Error bounds on the spatial extent of 2-aminothiophene

2-Aminothiophene, C₄H₅NS, is the planar ring S–C(NH₂)–CH–CH–CH, numbered 1 to 5 in that order, with N6 on C2. The ring atoms lie on a circle in the yz plane, with z pointing from its centre to S1 and numbers increasing from +z towards +y, and outside bonds are radial (120° angles within substituents). It has S1–C2 = 1.73, C2–C3 = 1.40, C3–C4 = 1.42, C4–C5 = 1.38, C5–S1 = 1.73, C2–N6 = 1.37, N–H = 1.01 and C–H = 1.09 Å. Ĥ is the Coulomb Hamiltonian of 8 π electrons (44 more are frozen) in 6 orbitals: π₁² π₂² π₃² π₄² of Hartree–Fock (RHF) in cc-pVDZ, and the 2 virtual π combinations closest to the STO-3G space. Its rounded integrals define a finite-basis problem, not the continuum one. Energies are in mEh, with totals counted from E(RHF) = −606.334 Eh. The Fock levels are π₁ −545 (30% each on C2 and N6), π₂ −452 (44% on N6), π₃ −335 (52% on S1), π₄ −272 (33% on C5), π₅ 245 (35% on C2) and π₆ 373 (36% on C4). Percentages are uncertified weights of orbitals on atoms and, below, of vectors in excitations i → a of the RHF determinant (only the largest are listed).

ψ is the lowest of 105 ¹A′ states (in Cs), and A is the spatial extent, Σr² over the 8 active electrons, about the centre of nuclear charge (in a₀²). Operators are projected on these states. Enclose ⟨A⟩ in ψ from the means E, a and standard deviations σ, Δ of Ĥ, A in trial states φ: Ritz vectors in the Hartree–Fock determinant's Krylov spaces. A sharp floor under the second level may be used. Bounds are rounded outwards. Widths are taken from the printed bounds; other table entries, intermediate steps and diagnostics use unrounded values.

As an exception, ratios quoted in the text come from the printed numbers. Bounds on sin θ and the margin after ± are rounded up, and the worst-case cos θ down.

The one-electron matrix of A has the rounded eigenvalues 5.59, 9.12, 10.17, 13.5, 14.35, 20.71. Filling the unrounded ones from either end with 4 pairs gives A₋ = 76.7 ≤ A ≤ A₊ = 117.5. Shell by shell, RHF gives 2×12.054 (π₁) + 2×15.793 (π₂) + 2×11.460 (π₃) + 2×13.341 (π₄) ≈ 105.30. The determinant's Δ² = 2×2.40² (π₁ → π₅) + 2×2.30² (π₂ → π₅) + 2×1.37² (π₁ → π₆) + 2×1.33² (π₂ → π₆) + 2×1.15² (π₃ → π₆) + 2×0.790² (π₄ → π₅) + … ≈ 5.82², and its σ² = 186² is 14% π₄² → π₅², 13% π₃ π₄ → π₅ π₆ and 11% π₄² → π₆². The second ¹A′ level (46% π₃ → π₅), rounded down, is β = 257. A verified Cholesky factorization of Ĥ − β plus a rank-one term proves that only ψ lies below it (this step needs the whole matrix, and is not timed below).

Write ψ = φ cos θ + χ sin θ, with χ ⊥ φ. Any admixture of levels above β adds to the spread of φ's energy, so (Temple, Eckart) tan θ ≤ σ/(β − E), which for Krylov 2 is 65.71/(257 + 38.4): at worst, sin θ = 0.2172 and cos θ = 0.9761. If B ⪰ 0 has mean b in φ, Cauchy–Schwarz gives ⟨B⟩ ≥ ⟨ψ|B|φ⟩²/b ≥ (b cos θ − Δ sin θ)²/b for a positive bracket (Weinhold). Here a = 105.18 and Δ = 5.467. For B = A − 76.7 the bracket is 28.48×0.9761 − 5.467×0.2172 = 26.61, so ⟨A⟩ ≥ 76.7 + 26.61²/28.48 ≈ 101.5. For B = 117.5 − A the bracket is 12.32×0.9761 − 5.467×0.2172 = 10.84, so ⟨A⟩ ≤ 117.5 − 10.84²/12.32 ≈ 108.0. Without Δ, the bound a ± (A₊ − A₋) sin θ = 105.18 ± 8.86 is 2.7 times as wide.

The same steps for each trial state, with the milliseconds taken to find it, give:
φ | dimension | ms | E | σ | a | Δ | sin θ ≤ | lower | upper
RHF | 1 | <0.1 | 0.0 | 186 | 105.30 | 5.82 | 0.586 | 90.3 | 114.1
Krylov 2 | 2 | 0.1 | −38.4 | 65.7 | 105.18 | 5.47 | 0.218 | 101.5 | 108.0
Krylov 4 | 4 | 0.2 | −42.8 | 15.0 | 105.07 | 5.50 | 0.0500 | 104.4 | 105.7
Krylov 6 | 6 | 0.3 | −43.0 | 5.25 | 105.04 | 5.47 | 0.0176 | 104.83 | 105.24
Krylov 8 | 8 | 0.3 | −43.0 | 1.25 | 105.032 | 5.46 | 0.00416 | 104.986 | 105.078
Krylov 12 | 12 | 0.4 | −43.0 | 0.0759 | 105.0330 | 5.45 | 0.000253 | 105.0302 | 105.0358

The RHF value, 105.29683, is first excluded by Krylov 6, and Krylov 12 proves that correlation in this space lowers ⟨A⟩ by 0.2610 to 0.2667 a₀². The width at Krylov 12 is 2.1% of 0.264, the distance from RHF's 105.297 to the uncertified true 105.033.

Diagonalization (uncertified) gives E₀ = −43.04 and ⟨A⟩ = 105.03312, and locates the slack. For some of the trial states, the table compares the bound on sin θ that an exact E₀ would allow with the true value, and then shows what the error χ is made of and how much it changes ⟨A⟩:
φ | E − E₀ | Eckart's √((E − E₀)/(β − E₀)) | true sin θ | χ | unsigned cosine of χ and (A − a)φ | linear term, sin 2θ ⟨χ, Aφ⟩ | ⟨A⟩ − a
Krylov 2 | 4.6 | 0.13 | 0.083 | 72% doubles | 0.13 | −0.12 | −0.14
Krylov 4 | 0.27 | 0.031 | 0.024 | 67% singles | 0.14 | −0.036 | −0.038
Krylov 6 | 0.026 | 0.0094 | 0.0070 | 78% singles | 0.081 | −0.0062 | −0.0064
Krylov 8 | 0.0015 | 0.0023 | 0.0015 | 47% doubles | 0.074 | 0.0012 | 0.0012

At Krylov 4, the bound on sin θ is 2.1 times the truth: it allows for an error only 300 above E₀, while the root-mean-square excitation is 636.

With Krylov 12's sin θ ≤ 0.000253, other observables are bounded too:
observable | range | RHF | a | Δ | lower | upper
occupation of π₅, the number of electrons in that orbital | [0, 2] | 0 | 0.06852 | 0.330 | 0.06835 | 0.06869
dipole moment μ_y, Σqy over all charges q, about the centre of nuclear charge (in D) | [−20, 37.3] | 1.9669 | 1.6696 | 5.28 | 1.6668 | 1.6723